The best order of 5 unequal inverse-square repellers in a linear harmonic trap

5 classical particles move on the x axis: 2 of kind A (charge q = 1, trap energy 0.5x²), 1 of kind B (charge q = 3, trap energy 1.5x²), 1 of kind C (charge q = 4, trap energy 2x²) and 1 of kind D (charge q = 9, trap energy 4.5x²). A pair at distance r adds qq′/r². Find the order in the ground state, and enclose its energy E₀.

Bounds, including the cost of other orders, are rounded outwards (lower ones down, upper ones up) after allowing for numerical error, which can move even a round value, and the closest rival's energy is rounded down and its slack up. Percentages come from the printed bounds.

Clusters first. Write each trap energy as kx²/2. The k total 18, so Lagrange's identity bounds the trap energy below by Σ_pairs kk′r²/36, and each pair can be minimized alone.
pair | number | energy | best r | minimum
AA | 1 | (1/36)r² + 1/r² | 2.449 | 0.3333
AB | 2 | (1/12)r² + 3/r² | 2.449 | 1.0000
AC | 2 | (1/9)r² + 4/r² | 2.449 | 1.3333
AD | 2 | (1/4)r² + 9/r² | 2.449 | 3.0000
BC | 1 | (1/3)r² + 12/r² | 2.449 | 4.0000
BD | 1 | (3/4)r² + 27/r² | 2.449 | 9.0000
CD | 1 | r² + 36/r² | 2.449 | 12.0000
So E₀ ≥ 35.99. The sum of a triple's three such pair energies has the minimum (certified as below) ABA 2.635 (×1), ACA 3.317 (×1), ADA 6.679 (×1), ACB 7.172 (×2), ADB 13.969 (×2), ADC 17.587 (×2), BDC 28.518 (×1). Each pair lies in 3 triples, and dividing the total by 3 gives E₀ ≥ 39.53. The 5 clusters of 4, divided by 3, give 43.71.

In a fixed order each pair energy is convex in x′ − x, so it lies above its tangent at trial positions, a constant force 2qq′/r³. The particles then decouple. With G the net force on one from the others, minimizing kx²/2 − Gx gives E ≥ E_trial − Σ (kx − G)²/(2k) for that whole order. Take ABDCA at −3.31, −2.01, −0.14, 1.82, 3.25. For each later particle, a row gives the distance, the pair energy and the force on that particle.
A₁ | 1.3, 1.7751, 2.731 | 3.17, 0.8956, 0.565 | 5.13, 0.152, 0.059 | 6.56, 0.0232, 0.007
B₂ | 1.87, 7.7211, 8.258 | 3.83, 0.8181, 0.427 | 5.26, 0.1084, 0.041
D₃ | 1.96, 9.3711, 9.562 | 3.39, 0.7831, 0.462
C₄ | 1.43, 1.9561, 2.736
particle | G | kx | slack
A₁ | −3.362 | −3.31 | 0.00135
B₂ | −5.995 | −6.03 | 0.000204
D₃ | −1.201 | −1.26 | 0.000193
C₄ | 7.312 | 7.28 | 0.000128
A₅ | 3.246 | 3.25 | 8.00×10⁻⁶
The rows' pair energies sum to 2.8459 + 8.6476 + 10.1542 + 1.9561, and the trap adds 23.5325. The minimum for ABDCA is therefore in [47.1344, 47.1364].

trial for ABDCA | lower | upper | gap/E₀
equal spacing 1.6 from −3.3, matched to the equilibrium | 25 | 50 | 53%
equilibrium rounded to 0.1 | 46.67 | 47.20 | 1.1%
equilibrium rounded to 0.01 | 47.1344 | 47.1364 | 0.0042%
equilibrium rounded to 0.001 | 47.135993 | 47.136032 | 8.3×10⁻⁵%
Measured from the final upper bound, the cluster bounds leave 24%, 16% and 7.3%.

The closest rival, AACDB, taken at −3.56, −2.63, −1.41, 0.49, 2.47, has the unbalanced forces −0.03, 0.073, −0.057, −0.006, 0.03, so it can't go below its energy less its slack, 48.039 − 0.004 = 48.035. Certifying all 30 orders (up to reflection) at their equilibria, in interval arithmetic, took 0.07 s. The table has the lowest 14 and the highest two.
rank | order | spacings | E, at least
1 | ABDCA | 1.31, 1.87, 1.96, 1.43 | 47.136026
2 | AACDB | 0.93, 1.22, 1.90, 1.98 | 48.039
3 | ACDAB | 1.43, 1.95, 1.46, 1.10 | 48.19
4 | AADCB | 0.97, 1.61, 1.88, 1.54 | 48.27
5 | AABDC | 0.92, 1.11, 1.79, 2.04 | 48.40
6 | ABDAC | 1.30, 1.86, 1.42, 1.16 | 48.63
7 | ABCDA | 1.28, 1.45, 1.86, 1.86 | 48.79
8 | ACADB | 1.40, 1.11, 1.39, 1.97 | 48.81
9 | ABADC | 1.27, 1.03, 1.40, 2.03 | 48.91
10 | AADBC | 0.97, 1.61, 1.74, 1.47 | 49.00
11 | ACBDA | 1.40, 1.41, 1.73, 1.86 | 49.23
12 | BADAC | 1.10, 1.45, 1.42, 1.15 | 49.70
13 | ADCAB | 1.86, 1.85, 1.09, 1.05 | 50.14
14 | ADACB | 1.85, 1.35, 1.06, 1.51 | 50.36
29 | CAABD | 1.04, 0.67, 0.90, 1.67 | 55.52
30 | CBAAD | 1.40, 0.89, 0.66, 1.28 | 55.67
The first equilibrium's energy is at most 47.136027. So 47.136026 ≤ E₀ ≤ 47.136027, and the ground state is ABDCA. Any inequivalent order costs at least 0.90 more, about 1.9% of E₀.